The third gap of the optical superlattice −4 cos 2x + 12 cos 6x − 10 cos 8x

An atom on the infinite line has H = −d²/dx² + V with V = −4 cos 2x + 12 cos 6x − 10 cos 8x, of period π, in recoil units. Bound the gap between bands 3 and 4.

Bounds are rounded outwards (lower ones down, upper ones up). Percentages, and bounds on the gap for this V, come from the printed numbers.

V is even, so by Floquet theory gap n lies between the levels aₙ and bₙ that grow out of cos nx and sin nx. Here they are a₃ and b₃, of antiperiod π. Subdividing the period proves V ≥ v = −18.1, against −26 from the amplitudes alone.

a₃ is the second level among cos x, cos 3x, cos 5x, …, where
V cos x = −2 cos x − 2 cos 3x + 6 cos 5x + cos 7x − 5 cos 9x
V cos 3x = −2 cos x + 6 cos 3x − 7 cos 5x + 6 cos 9x − 5 cos 11x
V cos 5x = 6 cos x − 7 cos 3x − 2 cos 7x + 6 cos 11x − 5 cos 13x
V cos 7x = cos x − 2 cos 5x − 2 cos 9x + 6 cos 13x − 5 cos 15x
V cos 9x = −5 cos x + 6 cos 3x − 2 cos 7x − 2 cos 11x + 6 cos 15x − 5 cos 17x
Twice the mean of f(H − E)g, for f and g up to cos 9x, is the matrix

  [−1 − E, −2, 6, 1, −5]
  [−2, 15 − E, −7, 0, 6]
  [6, −7, 25 − E, −2, 0]
  [1, 0, −2, 49 − E, −2]
  [−5, 6, 0, −2, 81 − E]

At E = 11.1 its pivots in Gaussian elimination (exact in sign) are −12.1, 4.23, 1.78, 36.1 and −2.05. As two are negative, min–max gives a₃ < 11.1. On the omitted waves H − E ≥ q² + v − E, where q ≥ 11 is the wave number. So the Schur complement is at least the matrix minus Σ uuᵀ/(q² + v − E), with u each wave's column of couplings. For the lower bound take E = 11.02:

omitted | u | denominator
cos 11x | (0, −5, 6, 0, −2) | 121 − 18.1 − 11.02 = 91.88
cos 13x | (0, 0, −5, 6, 0) | 169 − 18.1 − 11.02 = 139.88
cos 15x | (0, 0, 0, −5, 6) | 225 − 18.1 − 11.02 = 195.88
cos 17x | (0, 0, 0, 0, −5) | 289 − 18.1 − 11.02 = 259.88

The entries that change are
(2, 2): 3.98 − 25/91.88 ≈ 3.707906
(2, 3): −7 + 30/91.88 ≈ −6.673487
(2, 5): 6 − 10/91.88 ≈ 5.891162
(3, 3): 13.98 − 36/91.88 − 25/139.88 ≈ 13.409460
(3, 4): −2 + 30/139.88 ≈ −1.785530
(3, 5): 0 + 12/91.88 ≈ 0.130605
(4, 4): 37.98 − 36/139.88 − 25/195.88 ≈ 37.595007
(4, 5): −2 + 30/195.88 ≈ −1.846845
(5, 5): 69.98 − 4/91.88 − 36/195.88 − 25/259.88 ≈ 69.656481

The pivots become −12.0, 4.04, 1.84, 36.3 and 0.340. As only one is negative, a₃ ≥ 11.02.

b₃ is the second level among sin x, sin 3x, sin 5x, …, where
V sin x = 2 sin x − 2 sin 3x − 6 sin 5x + 11 sin 7x − 5 sin 9x
V sin 3x = −2 sin x − 6 sin 3x + 3 sin 5x + 6 sin 9x − 5 sin 11x
V sin 5x = −6 sin x + 3 sin 3x − 2 sin 7x + 6 sin 11x − 5 sin 13x
V sin 7x = 11 sin x − 2 sin 5x − 2 sin 9x + 6 sin 13x − 5 sin 15x
V sin 9x = −5 sin x + 6 sin 3x − 2 sin 7x − 2 sin 11x + 6 sin 15x − 5 sin 17x
Up to sin 9x the matrix is

  [3 − E, −2, −6, 11, −5]
  [−2, 3 − E, 3, 0, 6]
  [−6, 3, 25 − E, −2, 0]
  [11, 0, −2, 49 − E, −2]
  [−5, 6, 0, −2, 81 − E]

At E = 2.38 its pivots are 0.620, −5.83, 10.4, 65.0 and −0.756. As two are negative, b₃ < 2.38. For the lower bound take E = 2.03:

omitted | u | denominator
sin 11x | (0, −5, 6, 0, −2) | 121 − 18.1 − 2.03 = 100.87
sin 13x | (0, 0, −5, 6, 0) | 169 − 18.1 − 2.03 = 148.87
sin 15x | (0, 0, 0, −5, 6) | 225 − 18.1 − 2.03 = 204.87
sin 17x | (0, 0, 0, 0, −5) | 289 − 18.1 − 2.03 = 268.87

The entries that change are
(2, 2): 0.97 − 25/100.87 ≈ 0.722156
(2, 3): 3 + 30/100.87 ≈ 3.297413
(2, 5): 6 − 10/100.87 ≈ 5.900862
(3, 3): 22.97 − 36/100.87 − 25/148.87 ≈ 22.445173
(3, 4): −2 + 30/148.87 ≈ −1.798482
(3, 5): 0 + 12/100.87 ≈ 0.118965
(4, 4): 46.97 − 36/148.87 − 25/204.87 ≈ 46.606150
(4, 5): −2 + 30/204.87 ≈ −1.853566
(5, 5): 78.97 − 4/100.87 − 36/204.87 − 25/268.87 ≈ 78.661642

The pivots become 0.970, −3.40, 9.54, 69.6 and 0.968. As only one is negative, b₃ ≥ 2.03.

So 8.64 ≤ a₃ − b₃ ≤ 9.07. With other numbers of waves in each sector:

waves | b₃ | a₃ | uncertainty/gap | time
2 | [0.9, 5.1] | [5, 16] | 170% | 3 ms
3 | [1.8, 3.3] | [10.87, 11.47] | 23% | 2 ms
4 | [1.8, 3.0] | [10.89, 11.45] | 20% | 2 ms
5 | [2.03, 2.38] | [11.021, 11.091] | 4.7% | 3 ms
6 | [2.086, 2.101] | [11.026, 11.058] | 0.53% | 3 ms
7 | [2.0878, 2.0926] | [11.0299, 11.0322] | 0.079% | 3 ms
8 | [2.0881, 2.0903] | [11.03013, 11.03093] | 0.034% | 3 ms
9 | [2.08825, 2.08849] | [11.0301812, 11.0301885] | 0.0028% | 3 ms
10 | [2.0882650, 2.0882741] | [11.0301812, 11.0301883] | 0.00018% | 3 ms

The gap therefore lies in [8.9419071, 8.9419233].

Perturbatively, a₃ − b₃ is about twice the amplitude for scattering from wave number −3 to 3. Keeping only forward steps:
−3 → −1 → 1 → 3: (−2)×(−2)×(−2)/(8×8) ≈ −0.125
−3 → 3: 6
Twice their sum is about 11.8, which is 1.32 times the true value.

Changing one amplitude:

amplitude of cos 8x | a₃ − b₃
10 | [9.39, 9.40]
0 | [9.92, 9.93]
−5 | [9.52, 9.53]
−10 | [8.94, 8.95]
−20 | [7.70, 7.71]
−30 | [6.83, 6.84]